The electric field gradient at N5 in 8-oxoguanine from density matrices under an energy cap

8-Oxoguanine, C₅H₅N₅O₂, has the SMILES Nc1nc2[nH]c(=O)[nH]c2c(=O)[nH]1, whose order numbers its heavy atoms. It is held planar, with these (y, z) in Å: N1 (1.11, 2.90), C2 (0.54, 1.66), N3 (1.32, 0.60), C4 (0.64, −0.57), N5 (1.20, −1.83), C6 (0.20, −2.83), O7 (0.37, −4.03), N8 (−0.99, −2.11), C9 (−0.73, −0.74), C10 (−1.61, 0.38), O11 (−2.83, 0.44), N12 (−0.83, 1.59), H on N1 (2.12, 2.95), H on N1 (0.58, 3.75). The other hydrogens lie on the outer bisectors, with N–H = 1.01 Å. Ĥ is the Coulomb Hamiltonian of 8 of its 16 valence π electrons (78 electrons in all are frozen) in 8 orbitals: π₅² π₆² π₇² π₈² of Hartree–Fock (RHF) in 6-31G, and the 4 virtual π combinations closest to the STO-3G space. Its rounded integrals define a finite-basis problem, not the continuum one. Energies are in mEh, with totals counted from E(RHF) = −613.996 Eh. The Fock levels are π₅ −475 (43% on N8), π₆ −451 (34% on N1), π₇ −413 (33% on N3), π₈ −298 (30% on C9), π₉ 162 (31% on C4), π₁₀ 206 (34% on C2), π₁₁ 281 (51% on C6) and π₁₂ 387 (24% on C9). Percentages are uncertified weights of orbitals on atoms and, below, of vectors in excitations i → a of the RHF determinant (only the largest are listed).

ψ is the lowest of 1764 ¹A′ states (in Cs), and A is the electric field gradient at N5, Σq(3x² − r²)/r⁵ over all other charges q, about that nucleus (in a.u.). Operators are projected on these states. Enclose ⟨A⟩ in ψ by semidefinite programs over the 1108 elements of the one- and two-electron density matrices, given the electron number N, the spin S and an upper bound U on the energy. Bounds are rounded outwards. Widths are taken from the printed bounds; other table entries, intermediate steps and diagnostics use unrounded values.

The one-electron matrix of A has the rounded eigenvalues −1.656, 0.002 (×2), 0.003, 0.007, 0.009, 0.012, 0.02, and the nuclei and frozen electrons add 1.049. Filling the unrounded ones from either end with 4 pairs gives A₋ = −2.25 ≤ A ≤ A₊ = 1.15. Shell by shell, RHF gives 1.0490 (nuclei and frozen electrons) − 2×0.3492 (π₅) − 2×0.0605 (π₆) − 2×0.5403 (π₇) − 2×0.0644 (π₈) ≈ −0.980. Every state has ⟨O†O⟩ ≥ 0 for O ~ aa (D), a†a† (Q) and a†a (G), and ⟨O†O + OO†⟩ ≥ 0 for aaa (T1). For O ~ a†a that keep its spin and spatial symmetry, the eigenstate ψ also obeys 28 Brillouin equations ⟨[Ĥ, O]⟩ = 0 (B) and, being the lowest, stability, ⟨[O†, [Ĥ, O]]⟩ ≥ 0 (St). So ⟨A⟩ lies between the extremes of A over all density matrices that pass these tests and have ⟨Ĥ⟩ ≤ U; no gap is needed. With U = −35.05, from full CI, verified dual solutions give these intervals, whose widths are in units of 0.00545, the distance from RHF's −0.97974 to the uncertified true −0.97429:
conditions | largest block | seconds | energy ≥ | ⟨A⟩ | width
D and occupations ≤ 2 | 36 | 2.0 | −1620 | [−2.25, 1.15] | 620
DQ | 36 | 2.0 | −357 | [−1.79, 0.32] | 390
DQG | 64 | 4.0 | −47 | [−1.29, −0.61] | 120
DQG + B | 64 | 4.1 | −47 | [−1.05, −0.87] | 33
DQG + T1 | 168 | 14 | −37.9 | [−1.14, −0.80] | 62
DQG + T1 + B | 168 | 10 | −37.9 | [−1.008, −0.929] | 14

B removes 74% of the DQG width. It cannot raise the energy bound, since the relaxed set is closed under orbital rotations. T1 takes the distance from that bound to U from 11.95 to 2.85, for which a square-root law predicts a width of 0.68×√(2.85/11.95) ≈ 0.33; it is 0.34. Keeping occupations between 0 and 2, DQG + B gives [−1.07, −0.81] without D, [−1.06, −0.84] without Q and [−1.53, 0.20] without G.

On states of this N and S, with the squares O†O sorted by O's spin, the DQG certificates read, with rounded multipliers, A + 1.29 ⪰ 0.0134(U − Ĥ) + squares, whose mean in ψ includes 43% from singlet G, 18% from singlet Q and 16% from triplet G; and −0.61 − A ⪰ 0.0146(U − Ĥ) + squares, whose mean in ψ includes 46% from singlet G, 20% from singlet D and 16% from triplet G. DQG's extreme one-electron density matrices (uncertified) differ most in:
element | of A | at the minimum | in ψ | at the maximum
π₇–π₁₁ | 0.464 | −0.108 | −0.0003 | 0.116
π₅–π₁₁ | 0.377 | −0.096 | −0.006 | 0.083
π₇–π₉ | 0.277 | −0.083 | 0.002 | 0.092
π₅–π₉ | 0.225 | −0.053 | 0.004 | 0.077
The minimum has |⟨[Ĥ, O]⟩| = 130 for the rotation of π₇ into π₁₁, and a violated doublet T1 condition, led by a(π₈) a(π₈) a(π₁₀). The maximum has |⟨[Ĥ, O]⟩| = 130 for the rotation of π₇ into π₁₁, and a violated doublet T1 condition, led by a(π₈) a(π₈) a(π₁₀).

Looser caps give these intervals, beside the extremes over genuine states under the same cap:
cap U | all ¹A′ states (uncertified) | DQG | DQG + B | DQG + B + St
none | – | [A₋, 1.15] | [−2.23, 1.13] | [−1.98, 0.69]
0 (RHF) | [−1.53, −0.37] | [−1.59, −0.27] | [−1.14, −0.75] | [−1.14, −0.75]
−33.7 (CISD) | [−1.09, −0.86] | [−1.31, −0.59] | [−1.05, −0.86] | [−1.05, −0.86]
−35.05 (full CI) | [−0.985, −0.964] | [−1.29, −0.61] | [−1.05, −0.87] | [−1.05, −0.87]

Under the RHF and CISD caps, DQG + B gives a narrower interval than perfect knowledge of which density matrices belong to states would. With no cap, B and St leave 79% of DQG's interval, and B alone 99%. Every interval contains the RHF value, −0.9797, so the direction of the correlation shift is not decided. ⟨A⟩ is negative, as DQG is the first to prove.